The order of the levels of the Yukawa (Debye–Hückel) potential

In the continuum in three dimensions, H = −½∇² + V(r) in atomic units, with V(r) = −e^(−0.05r)/r. A level's label starts with its number of radial nodes plus ℓ + 1. In what order do the lowest levels come, and how short a proof does each step have?

Bounds are rounded outwards (lower ones down, upper ones up), and each staircase's heights away from the curve that it bounds, sometimes with an extra margin. Gaps between levels come from the printed numbers.

At a fixed energy ε, w = √r times the radial function obeys w″ = Qw in the variable ln r, with Q = (ℓ + ½)² + 2r²(V − ε). By Sturm's theorem its zeros count the sector's levels below ε, and raising Q can only remove zeros. So a staircase above Q can prove that one level is below ε, and a staircase below Q that the next is above. The table lists consecutive levels from a validated integration, with the running number of states, not counting spin. It then gives the gap to the next level, between the middles of their intervals and relative to the lower one's binding energy, a separating ε, and the fewest steps found for the two staircases, with at most 60 each and round radii.

level | E between | states | gap | ε | steps
1s | −0.4519 and −0.4518 | 1 | 82% | −0.19 | 5 + 4
2s | −0.08178 and −0.08177 | 2 | 1.3% | – | none found
2p | −0.08075 and −0.08074 | 5 | 76% | −0.05 | 6 + 6
3s | −0.019353 and −0.019352 | 6 | 4.1% | – | none found
3p | −0.018558 and −0.018557 | 9 | 8.9% | – | none found
3d | −0.01692 and −0.01691 | 14 | 82% | −0.01 | 7 + 10
4s | −0.003092 and −0.003091 | 15 | 16% | – | none found
4p | −0.002599 and −0.002598 | 18 | 39% | −0.0019 | 46 + 55
4d | −0.001581 and −0.001580 | 23 | – | – | –

Three of these pairs of staircases are written out below. On a step of height ±k², let a be k times its length in ln r. Then y = w′/w becomes k(y + k tanh a)/(k + y tanh a) for +k², and k(y − k tan a)/(k + y tan a) for −k². A finite first step starts w at y = k, and the last step adds a zero if it's entered with y < −k. A wall is an infinitely high step, which starts w at zero or ends the count. Each row gives the radius where a step ends, its height (proved in interval arithmetic), a, the new y and the zeros so far. The proof itself uses unrounded a and y.

For 1s < −0.19, Q = 0.25 + 0.38r² − 2r e^(−0.05r), and a staircase above Q must give at least one zero:
r | height | a | y | zeros
0.38 | 0.26 | – | 0.5099 | 0
0.84 | −0.44 | 0.5262 | 0.08618 | 0
3.4 | −1.09 | 1.460 | −5.329 | 0
6.5 | 6.92 | 1.705 | 3.199 | 1
∞ | wall | – | – | 1

For 2s > −0.19, Q = 0.25 + 0.38r² − 2r e^(−0.05r), and a staircase below Q must give at most one zero:
r | height | a | y | zeros
0.105 | 0.04 | – | 0.2000 | 0
0.41 | −0.49 | 0.9535 | −0.5606 | 0
5.1 | −1.86 | 3.438 | −1.117 | 1
∞ | 2.22 | – | k ≈ 1.490 | 1

For 2p < −0.05, Q = 2.25 + 0.1r² − 2r e^(−0.05r), and a staircase above Q must give at least one zero:
r | height | a | y | zeros
1.75 | 2.26 | – | 1.503 | 0
3.2 | −0.65 | 0.4866 | 0.5421 | 0
7.8 | −2.17 | 1.312 | −2.104 | 0
10.5 | 0.86 | 0.2757 | −4.753 | 0
17 | 16.62 | 1.964 | 6.894 | 1
∞ | wall | – | – | 1

For 3s > −0.05, Q = 0.25 + 0.1r² − 2r e^(−0.05r), and a staircase below Q must give at most two zeros:
r | height | a | y | zeros
0.1 | 0.05 | – | 0.2236 | 0
0.32 | −0.37 | 0.7075 | −0.2257 | 0
0.73 | −1.11 | 0.8689 | −1.971 | 0
2.55 | −3.59 | 2.370 | −0.06342 | 1
12.5 | −5.09 | 3.586 | −1.154 | 2
∞ | 2.49 | – | k ≈ 1.578 | 2

For 3d < −0.01, Q = 6.25 + 0.02r² − 2r e^(−0.05r), and a staircase above Q must give at least one zero:
r | height | a | y | zeros
3.5 | 6.26 | – | 2.502 | 0
5.7 | 0.62 | 0.3840 | 1.290 | 0
8 | −1.67 | 0.4381 | 0.4664 | 0
15.5 | −3.19 | 1.181 | −2.374 | 0
20 | −0.46 | 0.1729 | −6.414 | 0
33 | 15.36 | 1.963 | 4.617 | 1
∞ | wall | – | – | 1

For 4s > −0.01, Q = 0.25 + 0.02r² − 2r e^(−0.05r), and a staircase below Q must give at most three zeros:
r | height | a | y | zeros
0.072 | 0.1 | – | 0.3162 | 0
0.175 | −0.1 | 0.2808 | 0.1746 | 0
0.33 | −0.4 | 0.4012 | −0.08382 | 0
0.54 | −0.8 | 0.4405 | −0.5288 | 0
0.97 | −1.6 | 0.7409 | −2.730 | 0
2.75 | −4.4 | 2.186 | 0.08428 | 1
4.1 | −6.1 | 0.9864 | −3.471 | 1
22.5 | −10.1 | 5.411 | 0.1370 | 3
29 | −4.3 | 0.5263 | −1.028 | 3
∞ | 3.4 | – | k ≈ 1.844 | 3